The hyperfine ground state of an organic radical with 24 nuclei

A spin 1/2, S₁, has H = Σ A S₁·I (model values, MHz) with 1 × ¹⁴N (I = 1, A = 15), 2 × ²H (I = 1, A = 6), 6 × ¹H (I = 1/2, A = 5), 6 × ¹H (I = 1/2, A = 4) and 9 × ²H (I = 1, A = −10). Bound the lowest energy E₀.

Bounds are rounded outwards (lower ones down, upper ones up), term by term in the sums for δ. Errors come from the printed bounds.

E₀ is at least the sum of the minima of H's parts, and for spins a ≤ b a dot product lies between −a(b+1) and ab. Nucleus by nucleus, E₀ ≥ −15×(1/2)×(1 + 1) − 2×6×(1/2)×(1 + 1) − 6×5×(1/2)×(1/2 + 1) − 6×4×(1/2)×(1/2 + 1) − 9×10×(1/2)×1 = −112.5.

Call the groups' total spins S₂ to S₆. A star of bonds has no sign problem, so by Perron–Frobenius the ground state has each at its largest size, K = 1 for S₂, 2×1 = 2 for S₃, 6×1/2 = 3 for S₄, 6×1/2 = 3 for S₅ and 9×1 = 9 for S₆. Lieb–Mattis gives its total spin, S = |1 + 2 + 3 + 3 − 9 − 1/2| = 1/2. The collinear state gives E₀ ≤ −(1/2)×(15×1 + 6×2 + 5×3 + 4×3 + 10×9) = −72, and group by group E₀ ≥ −15×(1/2)×(1 + 1) − 6×(1/2)×(2 + 1) − 5×(1/2)×(3 + 1) − 4×(1/2)×(3 + 1) − 10×(1/2)×9 = −87.

Slice the couplings into nested layers, each with one coupling to a sum of spins S(…):
  9 S₁·S₂ ≥ −9×(1/2)×(1 + 1) = −9
  S₁·S(2,3) ≥ −1×(1/2)×(3 + 1) = −2
  S₁·S(2,3,4) ≥ −1×(1/2)×(6 + 1) = −3.5
  4 S₁·S(2,3,4,5) ≥ −4×(1/2)×(9 + 1) = −20
  −10 S₁·S₆ ≥ −10×(1/2)×9 = −45
So E₀ ≥ −79.5.

The negative couplings give at least −45, and the positive ones can be treated better. For spin 1/2 and A > 0 the ground state has every group up and the central spin down, mixed with single flip-flops. Its energy is −ΣAK/2 − δ, where the secular equation reads δ = Σ A²K/(2ΣAK + 2δ − A). Here 2ΣAK = 108 and A²K = 15²×1 = 225, 6²×2 = 72, 5²×3 = 75, 4²×3 = 48. The right side falls with δ, so upper and lower bounds alternate, starting from half the largest A:
  δ ≤ 7.5 gives δ ≥ 225/108 + 72/117 + 75/118 + 48/119 ≥ 2.083 + 0.615 + 0.635 + 0.403 = 3.736
  δ ≥ 3.736 gives δ ≤ 225/100.472 + 72/109.472 + 75/110.472 + 48/111.472 ≤ 2.24 + 0.658 + 0.679 + 0.431 = 4.008
  δ ≤ 4.008 gives δ ≥ 225/101.016 + 72/110.016 + 75/111.016 + 48/112.016 ≥ 2.2273 + 0.6544 + 0.6755 + 0.4285 = 3.9857
  δ ≥ 3.9857 gives δ ≤ 225/100.9714 + 72/109.9714 + 75/110.9714 + 48/111.9714 ≤ 2.2284 + 0.6548 + 0.6759 + 0.4287 = 3.9878
So E₀ ≥ −45 − (108/4 + 3.9878) = −75.9878.

From above, couple spins of sizes a and b to c (a ⊗ b → c), step by step. In a coupled state Sᵢ acts as gᵢS(X) (projection theorem), with g = 1 at first. Joining X to Y adds the energy G times the product S(X)·S(Y), where G = Σ A gᵢgⱼ over the bonds between them:
  Align S(1,6) to 19/2: g = 1/19 for spin 1/2 and 18/19 for spin 9, inner bonds −10×4.5 = −45.
  Align S(2,3,4,5) to 9: g = 1/9 for spin 1, 2/9 for spin 2 and 1/3 for spin 3.
  S(1,6) with S(2,3,4,5), 19/2 ⊗ 9 → 1/2: product (0.75 − 99.75 − 90)/2 = −94.5, G = 15×(1/19)×(1/9) + 6×(1/19)×(2/9) + 5×(1/19)×(1/3) + 4×(1/19)×(1/3) = 6/19, energy −567/19.
So E₀ ≤ −45 − 567/19 = −1422/19, with S = 1/2.

Diagonalizing 1469 states certifies −75.249 ≤ E₀ ≤ −75.248 MHz. Measured from the upper end, and relative to the 3.248 that it gains below the collinear state, the errors are 1147% for nuclei, 362% for groups, 131% for layers, 23% for δ and 12% for the coupled state. At total Sᶻ = 1/2, ⟨Sᶻ⟩ ≈ 0.170 for S₁, −0.332 for S₂, −0.666 for S₃, −0.999 for S₄, −1.000 for S₅ and 3.327 for S₆.